Shifting the density of four strictly correlated atoms on 8 sites of a simple cubic lattice

A finite lattice model has four atoms, at most one per site. The sites are A (0,0,0), B (1,0,0), C (0,0,1), D (1,0,1), E (6,0,0), F (5,1,0), G (6,1,0), H (6,2,0). The soft-core pair energy 200/(1 + r⁶/27) is rounded to w = 193, 154, 59, 1, 1, 0, 0, 0, 0, 0, 0, 0, 0, 0, 0 at squared distances r² = 1, 2, 4, 17, 18, 25, 26, 27, 29, 30, 36, 37, 38, 40, 41. For 0 ≤ x ≤ 0.7 the mean occupations are ρ = A 0.5, B 0.3 + x, C 0.9 − x, D 0.5, E 0.2, F 0.2 + x, G 0.4, H 1 − x. A plan is a mixture of configurations (lists of occupied sites) with these means, and V(x) is the least mean repulsion of any plan.

The pair energies are
    B   C   D E   F   G   H
A 193 193 154 0   0   0   0
B     154 193 0   1   0   0
C         193 0   0   0   0
D             0   1   0   0
E               154 193  59
F                   193 154
G                       193

Lower bounds. For a potential u on the sites, let c be the least of repulsion minus summed u over the 70 configurations. Averaging over a plan gives V(x) ≥ c + Σ u_i ρ_i(x), a line of slope u_B + u_F − u_C − u_H. Each u below is optimal at the stated x, and a configuration that attains c is in brackets.
1. At x = 0, u = (288, 250, 327, 289, 0, 96, 134, 134) has c = 540 − 1038 = −498 (ACDG) and Σuρ = 864.6 − 115x, so V ≥ 366.6 − 115x.
2. At x = 0.7, u = (193, 233, 154, 194, 0, 97, 39, 0) has c = 542 − 717 = −175 (ABDF) and Σuρ = 437 + 176x, so V ≥ 262 + 176x.
3. Lines 1 and 2 cross at x ≈ 0.36, where u = (288, 288, 288, 288, 0, 96, 134, 95) has c = 540 − 998 = −458 (ABCG) and Σuρ = 801.4 + x, so V ≥ 343.4 + x.
4. Lines 2 and 3 cross at x ≈ 0.47, where u = (249, 288, 210, 249, 0, 96, 94, 55) has c = 542 − 882 = −340 (ABDF) and Σuρ = 636.2 + 119x, so V ≥ 296.2 + 119x.

Upper bounds. At both ends, and wherever the highest line changes, a plan attains it:
x = 0: 0.2 ACDH + 0.2 ACFH + 0.2 BCEH + 0.2 CDGH + 0.1 ADGH + 0.1 BCGH costs 0.2·540 + 0.2·347 + 0.2·213 + 0.2·386 + 0.1·347 + 0.1·347 = 366.6.
Lines 1 and 3, x = 23.2/116 = 0.2: 0.4 BCFH + 0.2 ACDG + 0.2 ADGH + 0.1 ADEH + 0.1 BCEH costs 0.4·309 + 0.2·540 + 0.2·347 + 0.1·213 + 0.1·213 = 343.6.
Lines 3 and 4, x = 47.2/118 = 0.4: 0.4 BCFH + 0.2 ABDG + 0.2 ADEH + 0.1 ADFG + 0.1 BCFG costs 0.4·309 + 0.2·540 + 0.2·213 + 0.1·348 + 0.1·348 = 343.8.
Lines 4 and 2, x = 34.2/57 = 0.6: 0.3 BCFG + 0.2 ABDF + 0.2 ABFH + 0.2 BDEH + 0.1 ADFG costs 0.3·348 + 0.2·542 + 0.2·348 + 0.2·252 + 0.1·348 = 367.6.
x = 0.7: 0.2 ABDF + 0.2 ABFH + 0.2 BCFG + 0.1 ABFG + 0.1 BDEF + 0.1 BDEH + 0.1 BDFG costs 0.2·542 + 0.2·348 + 0.2·348 + 0.1·387 + 0.1·349 + 0.1·252 + 0.1·388 = 385.2.
Mixing neighbouring plans attains it in between, so V is exact throughout. Its greatest sag below its end-to-end chord is 33.43, and relative to that the largest gap was 55% with 2 lines and 23% with 3.

At a kink two potentials are optimal, so their difference stops a combination of counts n from fluctuating:
x | slope | in every optimal plan
0.2 | −115 → 1 | 38n(B) − n(D) − 39n(CH) = −40, and also n(AB) = 1
0.4 | 1 → 119 | 78n(C) + 40n(GH) + 39n(AD) = 118, and also n(AC) = 1
0.6 | 119 → 176 | 56n(F) + 55n(E) − n(AC) = 55, and also n(EF) = 1
For any bias b between 1 and 119, V(x) − bx is least at x = 0.4.